Free energy of the Ising antiferromagnet in a field on the bisected hexagonal lattice

The infinite bisected hexagonal lattice has sites A to F in each cell (x,y). The bonds are A–B, A–C, A–E, A–E(0,−1), A–E(1,−1), A–F(0,−1), B–D(−1,0), B–E, B–E(0,−1), C–D, C–E, C–E(1,−1), D–E, D–E(1,0), D–E(1,−1), D–F, E–F, E–F(−1,0) and their translates, where a bare letter means cell 0. Each site has a spin + or −, and δᵢⱼ is 1 for equal spins and 0 otherwise, while uᵢ is 1 for + and 0 for −. The Boltzmann weight has a factor (2/3)^δᵢⱼ for each bond and 5^uᵢ for each site. Up to a shift of the energy's zero, that is H = −ΣJσᵢσⱼ − hΣσᵢ with βJ = −0.203 and βh = 0.805. Z sums these weights on a box of N sites with free boundaries. Bound p = lim (ln Z)/N, which is −βf per site.

Bounds are rounded outwards (lower ones down, upper ones up). Gaps and percentages come from the printed numbers.

Give the states +, − independent probabilities (5/6, 1/6) on A, B, C, D and F; (1/6, 5/6) on E. By Gibbs–Bogoliubov, p is at least any state's entropy plus its mean log weight, here 0.4506 + (23/18) ln(2/3) + (13/18) ln 5, so p ≥ 1.0948.

Order the sites by y, then x, then letter, and write the weight as a product of one factor W per site, which depends on that site and on a few earlier ones, its shield. Summing over the last site turns its W into a number R(shield), and so on backwards, so each site multiplies Z by between min R and max R. Moving a positive factor from some sites in one W to their translates in another leaves p unchanged, and can make R more even. Each site is numbered 0, and its shield 1, 2, … is the first k of its list, but always includes those before the semicolon, with which it interacts.
A: E(1,−1), F(0,−1), E(0,−1); D(−1,0), F(−1,0), E(−1,0), E(2,−1), F(1,−1), E(3,−1)
B: A, D(−1,0), E(0,−1); F(−1,0), E(1,−1), E(−1,0), E(2,−1), F(1,−1), E(3,−1)
C: A, E(1,−1); F(−1,0), B, D(−1,0), E(−1,0), E(2,−1), F(1,−1), E(3,−1)
D: C, E(1,−1); F(−1,0), A, B, D(−1,0), E(2,−1), F(1,−1), E(−1,0)
E: D, C, B, A, F(−1,0), D(−1,0); E(−1,0), E(2,−1), E(1,−1)
F: E, D; E(2,−1), E(1,−1), F(1,−1), E(3,−1), F(2,−1), E(−1,0), F(−1,0)

With nothing moved, only the sites that interact with site 0 matter.
A: W = (2/3)^(δ₀₁ + δ₀₂ + δ₀₃) · 5^u₀, so R(+++) = 40/27 + 1 = 67/27, R(++−) = R(+−+) = R(−++) = 20/9 + 2/3 = 26/9, R(+−−) = R(−+−) = R(−−+) = 10/3 + 4/9 = 34/9, R(−−−) = 5 + 8/27 = 143/27.
B: W = (2/3)^(δ₀₁ + δ₀₂ + δ₀₃) · 5^u₀, so R(+++) = 40/27 + 1 = 67/27, R(++−) = R(+−+) = R(−++) = 20/9 + 2/3 = 26/9, R(+−−) = R(−+−) = R(−−+) = 10/3 + 4/9 = 34/9, R(−−−) = 5 + 8/27 = 143/27.
C: W = (2/3)^(δ₀₁ + δ₀₂) · 5^u₀, so R(++) = 20/9 + 1 = 29/9, R(+−) = R(−+) = 10/3 + 2/3 = 4, R(−−) = 5 + 4/9 = 49/9.
D: W = (2/3)^(δ₀₁ + δ₀₂) · 5^u₀, so R(++) = 20/9 + 1 = 29/9, R(+−) = R(−+) = 10/3 + 2/3 = 4, R(−−) = 5 + 4/9 = 49/9.
E: W = (2/3)^(δ₀₁ + δ₀₂ + δ₀₃ + δ₀₄ + δ₀₅ + δ₀₆) · 5^u₀. The 64 sums run from R(+++++−) = 160/243 + 2/3 = 322/243 to R(−−−−−−) = 5 + 64/729 = 3709/729.
F: W = (2/3)^(δ₀₁ + δ₀₂) · 5^u₀, so R(++) = 20/9 + 1 = 29/9, R(+−) = R(−+) = 10/3 + 2/3 = 4, R(−−) = 5 + 4/9 = 49/9.
Hence 67/27 × 67/27 × 29/9 × 29/9 × 322/243 × 29/9 ≤ e^(6p) ≤ 143/27 × 143/27 × 49/9 × 49/9 × 3709/729 × 49/9, and 0.934 ≤ p ≤ 1.675.

At k = 2, move factors from 2,4 of E to 0,1 of C; 1 of A to 0 of E; 3 of A to 0 of E; 1 of B to 0 of A; 3 of B to 0 of E; 2 of C to 0 of E; 1 of D to 0 of C; 2 of D to 0 of E; 2 of F to 0 of D and 1 of F to 0 of E.
A: W = (2/3)^(δ₀₁ + δ₀₂ + δ₀₃) · 5^u₀ · (4/3)^(−u₀ + u₁ + u₃), so R(+++) = 160/81 + 16/9 = 304/81, R(++−) = R(−++) = 20/9 + 8/9 = 28/9, R(+−+) = 80/27 + 32/27 = 112/27, R(+−−) = R(−−+) = 10/3 + 16/27 = 106/27, R(−+−) = 5/2 + 4/9 = 53/18, R(−−−) = 15/4 + 8/27 = 437/108.
B: W = (2/3)^(δ₀₁ + δ₀₂ + δ₀₃) · 5^u₀ · (4/3)^(u₁ + u₃), so R(+++) = 640/243 + 16/9 = 1072/243, R(++−) = R(−++) = 80/27 + 8/9 = 104/27, R(+−+) = 320/81 + 32/27 = 416/81, R(+−−) = R(−−+) = 40/9 + 16/27 = 136/27, R(−+−) = 10/3 + 4/9 = 34/9, R(−−−) = 5 + 8/27 = 143/27.
C: W = (2/3)^(δ₀₁ + δ₀₂) · 5^u₀ · (4/3)^δ₀₁ · (5/4)^(−u₀ + u₂), so R(++) = 80/27 + 5/4 = 455/108, R(+−) = 32/9 + 2/3 = 38/9, R(−+) = 10/3 + 10/9 = 40/9, R(−−) = 4 + 16/27 = 124/27.
D: W = (2/3)^(δ₀₁ + δ₀₂) · 5^u₀ · (5/4)^(u₁ + u₂) · (3/4)^u₀, so R(++) = 125/48 + 25/16 = 25/6, R(+−) = R(−+) = 25/8 + 5/6 = 95/24, R(−−) = 15/4 + 4/9 = 151/36.
E: W = (2/3)^(δ₀₁ + δ₀₂ + δ₀₃ + δ₀₄ + δ₀₅ + δ₀₆) · 5^u₀ · (3/4)^(4u₀ + δ₂₄) · (4/5)^(2u₀). The 64 sums run from R(++−+−−) = 0.2250 + 0.2222 = 0.4472 to R(−−−−−−) = 0.7594 + 0.0658 = 0.8252.
F: W = (2/3)^(δ₀₁ + δ₀₂) · 5^u₀ · (4/3)^(u₁ + u₂), so R(++) = 320/81 + 16/9 = 464/81, R(+−) = R(−+) = 40/9 + 8/9 = 16/3, R(−−) = 5 + 4/9 = 49/9.
Hence, rounding outwards, 53/18 × 34/9 × 455/108 × 95/24 × 0.4472 × 16/3 ≤ e^(6p) ≤ 112/27 × 143/27 × 124/27 × 151/36 × 0.8253 × 464/81, and 1.015 ≤ p ≤ 1.267.

Next, arbitrary moved factors are optimized for each side separately, the lower one by a local search. The upper bound is then the Markov entropy decomposition, which replaces the entropy per site by that of a site given its shield. Gaps are relative to Δ = p − 0.8897, the gain over uniformly random states, which is 0.226 at the midpoint of the best bounds.
k | shield states | p ≥ | p ≤ | gap/Δ | time
2 | 92 | 1.107 | 1.139 | 14% | 0.4 s
3 | 104 | 1.108 | 1.135 | 12% | 0.3 s
4 | 144 | 1.111 | 1.128 | 7.5% | 0.4 s
5 | 224 | 1.1131 | 1.1230 | 4.4% | 0.5 s
6 | 384 | 1.1133 | 1.1201 | 3.0% | 0.8 s
7 | 768 | 1.1150 | 1.1169 | 0.84% | 2 s
8 | 1,536 | 1.1155 | 1.1167 | 0.53% | 9 s
9 | 3,072 | 1.11581 | 1.11605 | 0.11% | 41 s

The Bethe approximation, 1.1206, lies 2.0% of Δ above the best upper bound. At k = 6, the upper bound is 1.675 with nothing moved, 1.1996 with one-site factors, 1.1215 with pairs, 1.1203 with triples and 1.1201 with four-site factors, as with all factors.

The local distribution that attains the k = 9 upper bound has, uncertified, ⟨δᵢⱼ⟩ = 0.426 and ⟨uᵢ⟩ = 0.708, against 0.426 and 0.722 in the product state. With the weight 5^(uᵢ) changed to w^(uᵢ), w = 100/21 gives p ≤ 1.08163 and w = 21/4 gives p ≤ 1.15071. As p is convex in ln w, with slope ⟨uᵢ⟩, chords to p ≥ 1.11581 prove 0.700 ≤ ⟨uᵢ⟩ ≤ 0.716, averaged over sites.